Two-orbital bosons with pair exchange on the edge-centred diamond lattice at filling 2

Each site of the infinite edge-centred diamond lattice (a B site divides each bond of a diamond lattice of A sites) holds any number of bosons a and b, with n = n_a + n_b. An A site (1/3 of all) has 4 neighbours, and a B site has 2 neighbours.
H = −Σ_⟨ij⟩ K_ij + Σ u_i, with K_ij = a_i†a_j + b_i†b_j + h.c. and u = 4.8n(n − 1) − 0.8(a†² + b†²)(a² + b²).
Bound e, the lowest energy per site at mean density ⟨n⟩ = 2.

Bounds and percentage ranges are rounded outwards (lower ends down, upper ends up). Gaps and other percentages come from the printed numbers.

Anderson's bound writes H as a sum of overlapping cluster Hamiltonians h, each at least its lowest level. A chemical potential handles the density: replacing u by v = u − 11n shifts e by −22. Each h conserves N = Σ n, so small N can be diagonalized (levels at or near the minimum are rounded down, to certified floors). For the tail of large N, h is bounded by a sum of one-site floors, since ±K_ij ≤ n_i + n_j, and (a†² + b†²)(a² + b²) ≤ n² gives u ≥ −4.8n + 4n².
A bond, from A to B, has h = −K₁₂ + ¼v₁ + ½v₂. For N = 0…6 the lowest levels are 0, −5.825, −9.668, −12.149, −13.5797, −13.314, −12.014. For whole n the floor is n² − 4.95n ≥ 3n − 15.8 on A and 2n² − 8.9n ≥ 3n − 17.7 on B, so h ≥ 3N − 33.5, which is at least −12.5 from N = 7 on. So e ≥ 22 + 4/3 × (−13.5797) ≥ 3.893.

For the star of bonds around an A site, let h be u − 8.33n at the centre, plus the mean of 2u − 16.66n − 4K over its 4 neighbours. For N = 0…14 the lowest levels are 0, −9.135, −15.191, −20.205, −24.802, −28.724, −31.816, −33.862, −35.278, −35.8807, −35.879, −34.327, −32.082, −28.847, −24.961. For whole n the floor is 4n² − 17.13n ≥ 3n − 24.39 on the centre and 2n² − 7.565n ≥ 3n − 13.695 on each of 4 tips, so h ≥ 3N − 79.17, which is at least −34.17 from N = 15 on. The stars add up to H with u replaced by u − 8.33n, so e ≥ 16.66 + 1/3 × (−35.8807) ≥ 4.699.

Trial states bound e from above. The best Gutzwiller product of one-site states that was found has probabilities P(0), P(1), … ≈ 0.008, 0.195, 0.552, 0.222, 0.022, 0.001, <0.001, … with a condensate amplitude of 1.22 on A, and 0.004, 0.180, 0.664, 0.146, 0.006, <0.001, … with a condensate amplitude of 1.04 on B. From its unrounded amplitudes, on-site energy 8.797 and hopping −3.4 give e ≤ 5.397. Products of clusters of 2 and 1 sites, holding 1/4 of the bonds, give 5.336.

In the table, a cluster's bonds first have equal weights within a class, each with its share of its ends. Then each u, n and bond gets its own weight. The chemical potential is optimized for every entry. Sectors up to the listed N (lower for a row's smaller clusters) are certified one by one, on symmetric states, which hold the lowest level by Perron–Frobenius. An asterisk means that the tail's floor is reached, so a higher N could do better. Gaps from the reweighted bounds to 5.336 are relative to T = 3.40, the size of the hopping energy in the cluster product.
clusters | sites | N ≤ | states in the largest sector | e ≥ (equal) | e ≥ (reweighted) | gap | seconds
bonds | 2 | 18 | 1330 | 3.894 | 3.894 | 42% | 0.3
pairs of adjacent bonds | 3, 3 | 11 | 2240 | 4.373 | 4.467 | 26% | 1
stars | 5, 3 | 18 | 237935 | 4.614 | 4.699* | 19% | 110

For the stars, leaving the weights of n, of u or of the bonds unoptimized gives 4.645, 4.624 or 4.672. With all weights free, also making equivalent sites agree on every P(n) up to n = 5 gives 4.700. Thus 4.700 ≤ e ≤ 5.336, and the Gutzwiller bound is too high by 1.7% to 21% of T.

With the hopping scaled by s, using reweighted pairs of adjacent bonds:
s | e ≥ | Gutzwiller e ≤
1/4 | 6.297 | 6.401
1/2 | 5.948 | 6.401
3/4 | 5.322 | 6.137
5/4 | 3.467 | 4.478
3/2 | 2.379 | 3.459
2 | 0.046 | 1.247
As e is concave in s, the true hopping energy at s = 1 is at least (0.046 − 5.336)/1 = −5.29 and at most (5.336 − 6.297)/0.75 < −1.281.